Is there a gap in a qutrit chain with the move 11 ↔ 20?

Each site of an infinite chain has the states |0⟩, |1⟩, |2⟩, and H = Σhᵢ, where hᵢ acts on 2 consecutive sites as P₁ + (1/2)P₂, with orthogonal projectors on
P₁: 2|11⟩ − 3|20⟩
P₂: the span of |10⟩, |12⟩
Bound Δ, the infimum of the positive spectrum over all finite defects and domain walls between zero-energy states.

All bounds are rounded outwards (lower ones down, upper ones up). The percentage width comes from the printed bounds, as does the percentage after “at least”, which is rounded down.

The moves conserve the count N(1) + 2N(2). Up to period 3, the repeating patterns on which no term acts are 0 and 2.

Upper bounds. H maps a finite defect in such patterns only to other shapes and positions of it, and any positive level among these is at least Δ. A search of thousands of defects for low levels gave these examples:
- …000 102 000… and …000 1011 000… form a closed class, which stays in place. On it 26H = [[31,−12], [−12,34]]. Here the lowest level is (65 − 3√65)/52 ≤ 0.7849.
- …000 1 000… cannot move. On it H = 1/2.
- …222 000… and …222 11 000… form a closed class, which stays in place. On it 26H = [[18,−12], [−12,21]]. Here the lowest level is (39 − 3√65)/52 ≤ 0.284870.

On 3 sites, h₁+h₂ splits the strings on which it acts into connected classes:
010 (and 8 more with this spectrum): 1/2
011 020 (and 1 more with this spectrum): [[4,−6], [−6,9]]/13, eigenvalues 0, 1
110 200 (and 1 more with this spectrum): [[21,−12], [−12,18]]/26, characteristic polynomial 26x² − 39x + 9, eigenvalues (39 − 3√65)/52, (39 + 3√65)/52
111 120 201: [[16,−12,−12], [−12,31,0], [−12,0,18]]/26, characteristic polynomial 338x³ − 845x² + 527x − 36, eigenvalues 0.0777, 0.901, 1.52

A short certificate, checked exactly, is M = 0.45{h₁,h₂} + 0.4{h₂,h₃} + 0.15{h₃,h₄} + 0.4{h₁,h₃} + 0.6{h₂,h₄} + {h₁,h₄} + ΣᵢΣ_P aᵢ(P) g(P) Pᵢ ≥ 0, where h = Σg(P) P:
projector | g | a₁, a₂, a₃, a₄ | g − Σa
P₁ | 1 | 0.2, 0.2, 0.3, 0.16 | 0.14
P₂ | 1/2 | 0.01, 0.16, 0.17, 0.02 | 0.14
The anticommutators have total weight 1 at each distance up to 3, as in H², and farther terms commute and have products ≥ 0. So the translates of M add up to at most H² − 0.14H, and Δ ≥ 0.14.

Lower bounds. Let εₘ be the least nonzero level of m consecutive terms with open ends. Terms more than 1 apart commute, so their products are ≥ 0, and ‖h‖ ≤ 1. Squaring the block and adding its translates, as Knabe did, then gives Δ ≥ (mεₘ − 1)/(m − 1), which no length below makes positive. More flexibly, a semidefinite program makes Σᵢⱼhᵢhⱼ/(m − |i − j|) − γΣhᵢ/m + Y⊗1 − 1⊗Y ≥ 0 on the block, where Y acts on the excited states of m − 1 terms, within each class of strings that they connect. Over all translates Y cancels and only distant products are missing, so H² ≥ γH and Δ ≥ γ.
m | largest matrix | εₘ ≥ | in the class of | unknowns in Y | γ | seconds
2 | 3 | 0.0776 | 111 | 3 | fails (≈ −0.34) | 0.02
3 | 5 | 0.0776 | 0111 | 23 | 0.2805 | 0.4
4 | 8 | 0.0776 | 00111 | 102 | 0.284869 | 0.6
5 | 13 | 0.0776 | 000111 | – | not run | 0.07
6 | 21 | 0.0776 | 0000111 | – | not run | 0.2

What mattered at m = 4. Each version of that inequality is limited by a worst block state (uncertified), whose products at distance 0, 1, … add up to about the best γ, in units of its energy. With Y = 0 it has ≈0, ≈0, 63, 37% of its energy on successive terms (averaged over degenerate states), whereas Y forces equal shares.
version | % of its energy in the leading parts of h | products by distance | γ
Y = 0 | P₂: 58, P₁: 42 | 0.710, −0.839, ≈0, ≈0 | none
no products beyond distance 1 | P₂: 80, P₁: 20 | 0.598, −0.362 | 0.236
full | P₂: 77, P₁: 23 | 0.616, −0.331, ≈0, ≈0 | 0.284869

So 0.284869 ≤ Δ ≤ 0.284870, a width of under 0.001% of the upper bound. The level ε₆ ≤ 0.0777, with ≈0, ≈0, ≈0, ≈0, 67, 33% of its energy on successive terms (averaged over its degenerate states), lies at least 72% below Δ: the ends put it inside the bulk gap.